Lower bounds from smaller clusters, for charges (+5, −2, −1, −2) of masses (2, 1.5, 1, 1)

Four point charges move in continuous three-dimensional space, with H = Σ pᵢ²/2mᵢ + Σᵢ<ⱼ qᵢqⱼ/rᵢⱼ and ħ = 1. Particles 1 to 4 have charges +5, −2, −1, −2 and masses 2, 1.5, 1, 1. E is the bottom of the spectrum, at zero total momentum. Labels such as 12 name groups of particles. Bound E by splitting H.

Bounds are rounded outwards (lower ones down, upper ones up), with each ν in the sums over pairs rounded down. Gaps, and percentages of them, come from the printed numbers.

If H is split into pieces, E is at least the sum of their ground energies. An attraction −g/r with kinetic energy νk²/2, where the momentum k is conjugate to the separation, has the ground energy −g²/(2ν). An isolated pair has ν = 1/mᵢ + 1/mⱼ:
attracting pairs | g | ν | energy alone
12 | 10 | 7/6 | −300/7
13 | 5 | 1.5 | −25/3
14 | 10 | 1.5 | −100/3

Drop the repulsions (23, 24, 34) and divide each particle's kinetic energy equally among its attractions. Rounded down, the pairs get ν₁₂ = 5/6; ν₁₃ = ν₁₄ = 7/6, so E ≥ −½[100/(5/6) + 25/(7/6) + 100/(7/6)] ≥ −113.58. Better, particle 1 gives 0.83 to 12 and 0.17 to 14. Then ν₁₂ = 1.081; ν₁₃ = 1; ν₁₄ = 1.085, and E ≥ −½[100/1.081 + 25/1 + 100/1.085] ≥ −104.84.

At zero total momentum p₁ can be eliminated, and any combination Σcₙpₙ with cⱼ − cᵢ = 1 (and c₁ = 0) is conjugate to the separation of i and j. A semidefinite program picks
k₁₂ = p₂ + 0.329p₃ + 0.245p₄, ν₁₂ = 1.127
k₁₃ = 0.061p₂ + p₃ + 0.067p₄, ν₁₃ = 1.304
k₁₄ = 0.153p₂ + 0.225p₃ + p₄, ν₁₄ = 1.425
To three decimals, Σνk² is 1.165p₂² + 1.498p₃² + 1.499p₄² + 0.999p₂·p₃ + 0.999p₂·p₄ + 0.998p₃·p₄, and twice the kinetic energy is 1.167p₂² + 1.5p₃² + 1.5p₄² + p₂·p₃ + p₂·p₄ + p₃·p₄. Unrounded, the latter minus the former is positive semidefinite. So E ≥ −½[100/1.127 + 25/1.304 + 100/1.425] ≥ −89.04.

A triple can also keep part of a repulsion. Each takes a positive part of the kinetic form, which fixes its three ν (rounded here, with their shares of the isolated values; the rest of each is spent in triples that lack that pair). Its energy is at least inf (hφ)/φ for its Hamiltonian h and any φ > 0 (Barta). Here log φ is a polynomial of 255 terms in compactified distances, and Bernstein expansions verify the infimum. With optimized shares:
123: potential −1.2/r₁₂ − 2.5/r₁₃ + 2/r₂₃, with ν₁₂ = 0.1454 (12%), ν₁₃ = 0.6209 (41%), ν₂₃ = 0.5034 (30%). Its pair 13 alone would have −5.033, and the triple is above −5.304.
124: potential −8.8/r₁₂ − 8.4/r₁₄ + 4/r₂₄, with ν₁₂ = 1.020 (87%), ν₁₄ = 1.223 (82%), ν₂₄ = 1.317 (79%). Its pair 12 alone would have −37.96, and the triple is above −50.455.
134: potential −2.5/r₁₃ − 1.6/r₁₄ + 2/r₃₄, with ν₁₃ = 0.7352 (49%), ν₁₄ = 0.2740 (18%), ν₃₄ = 0.6755 (34%). Its pair 14 alone would have −4.672, and the triple is above −5.002.
So E ≥ −5.304 − 50.455 − 5.002 ≥ −60.77.

From above, 200 correlated Gaussians give E ≤ −60.37, in ball arithmetic. Relative to that energy:
pieces | E ≥ | gap | seconds
pairs, equal shares | −113.58 | 88% | –
pairs, tuned shares | −104.84 | 74% | –
pairs, mixed momenta | −89.04 | 47% | 0.02
triples | −60.77 | 0.66% | 60
Thus −60.77 ≤ E ≤ −60.37, from the row for triples. Triples close 99% of the gap that pairs leave.

The rest is uncertified. The triples' own trial energies add up to −60.59, so up to about 45% of their gap comes from bounding them, and the rest from the splitting. With the repulsions dropped, the best triples would give about −88.4. In the Gaussian state the repulsion is 2.14 (23), 16.0 (24) and 2.04 (34), or 70% of the pairs' gap of 28.67. Each triple's mean in that state exceeds its bound. The last column is the loss, relative to |E|, of the best splitting without that triple and its copies.
triple | mean | excess, over all copies | loss without it
123 | −5.179 | 0.125 | 6.4%
124 | −50.317 | 0.138 | 31%
134 | −4.875 | 0.127 | 5.6%

The relaxations' optimal ⟨1/r⟩, beside the Gaussian state's:
pairs | coupling | pairs' optimum | triples' optimum | Gaussians
12 | −10 | 8.87 | 8.0 | 7.99
13 | −5 | 3.83 | 1.3 | 1.11
14 | −10 | 7.02 | 5.5 | 5.55
23 | +2 | dropped | 1.2 | 1.07
24 | +4 | dropped | 3.9 | 4.00
34 | +2 | dropped | 1.1 | 1.02